Building the Kantorovich potential of six electrons on 7 sites of a square lattice

A finite lattice model has six electrons, at most two per site. The sites are A (0,0), B (1,0), C (2,0), D (0,1), E (1,1), F (2,1), G (2,2):

  A B C
  D E F
      G

The Coulomb pair energy 36/r is rounded to w = 36, 25, 18, 16, 13 at squared distances r² = 1, 2, 4, 5, 8. A pair on one site has w = 50. The mean occupations are ρ = A 0.6, B 0.8, C 0.6, D 0.8, E 1.8, F 0.8, G 0.6. A plan is a mixture of configurations (lists of occupied sites) with these means, and V is the least mean repulsion of any plan. No quantum state with these occupations has less.

The pair energies are
   A  B  C  D  E  F  G
A 50 36 18 36 25 16 13
B    50 36 25 36 25 16
C       50 16 25 36 18
D          50 36 18 16
E             50 36 25
F                50 36
G                   50

Given any potential u on the sites, call a configuration's repulsion minus its sum of u its net energy. If c is the lowest of the 357 net energies, averaging gives V ≥ c + Σ u_i ρ_i. Start from u = 0. The lowest configuration is ACCDGG, so V ≥ c = 18 + 18 + 36 + 13 + 13 + 50 + 16 + 18 + 18 + 16 + 18 + 18 + 16 + 16 + 50 = 334.

If every lowest configuration has at most k electrons in a set S, but ρ(S) > k, raising u on S by δ gains δ(ρ(S) − k), until a fuller configuration ties. Each step scans many sets for an S with a large gain. It lists the configurations that are lowest, then one that ties with them soonest and its present net energy.
1. S = BCEF has ρ = 4 but gets 2 from ACCDGG. ACCDEG has 3 there, at 355, so δ = 21. Now u = (0, 21, 21, 0, 21, 21, 0), c = 292, V ≥ 376.
2. S = ABDE has ρ = 4 but gets at most 3 from ACCDEG, ACCDGG. ABCDEG has 4 there, at 377 − 21 − 21 − 21 = 314, so δ = 22. Now u = (22, 43, 21, 22, 43, 21, 0), c = 226, V ≥ 398.
3. S = BEF has ρ = 3.4 but gets at most 2 from ABCDEG, ACCDEG. BBDDFG has 3 there, at 386 − 43 − 43 − 22 − 22 − 21 = 235, so δ = 9. Now u = (22, 52, 21, 22, 52, 30, 0), c = 208, V ≥ 410.6.
4. S = DE has ρ = 2.6 but gets 2 from ABCDEG, BBDDFG. ACDEEG has 3 there, at 389 − 22 − 21 − 22 − 52 − 52 = 220, so δ = 12. Now u = (22, 52, 21, 34, 64, 30, 0), c = 184, V ≥ 417.8.
5. S = EF has ρ = 2.6 but gets at most 2 from ABCDEG, ACDEEG, BBDDFG. ACDEEF has 3 there, at 434 − 22 − 21 − 34 − 64 − 64 − 30 = 199, so δ = 15. Now u = (22, 52, 21, 34, 79, 45, 0), c = 154, V ≥ 426.8.
6. S = BEFG has ρ = 4 but gets 3 from ACDEEF, ACDEEG. ABCEEG has 4 there, at 409 − 22 − 52 − 21 − 79 − 79 = 156, so δ = 2. Now u = (22, 54, 21, 34, 81, 47, 2), c = 148, V ≥ 428.8.
7. S = FG has ρ = 1.4 but gets 1 from ABCEEG, ACDEEF, ACDEEG, BCDEEG. ABDEFF has 2 there, at 434 − 22 − 54 − 34 − 81 − 47 − 47 = 149, so δ = 1. Now u = (22, 54, 21, 34, 81, 48, 3), c = 147, V ≥ 429.2.

The lowest configurations can now be mixed into ρ, and such a plan attains the bound:
probability | configuration | repulsion | sum of u
0.4 | BCDEEG | 421 | 274
0.2 | ABDEFF | 434 | 287
0.2 | ABEEFG | 436 | 289
0.2 | ACDEEF | 434 | 287
Hence V = 0.4·421 + 0.2·434 + 0.2·436 + 0.2·434 = 429.2, which is 141.6 below the mean field, ½Σ_ij w_ij ρ_i ρ_j = 570.8. Relative to that 141.6, the gap was 67% initially, 22% after step 2, 8.1% after step 4 and 0.28% after step 6.

A state with this density exceeds V by its mean net energy above c. The next configurations are AACEEG (3 above), ABEEFF (3 above), BBDDFF (3 above), AACEEF (4 above), BDEEFG (4 above) and ABDEEF (5 above). So any state with this density, quantum or classical, whose repulsion is at most 429.5 has at least 90% of its probability on the eight lowest ones.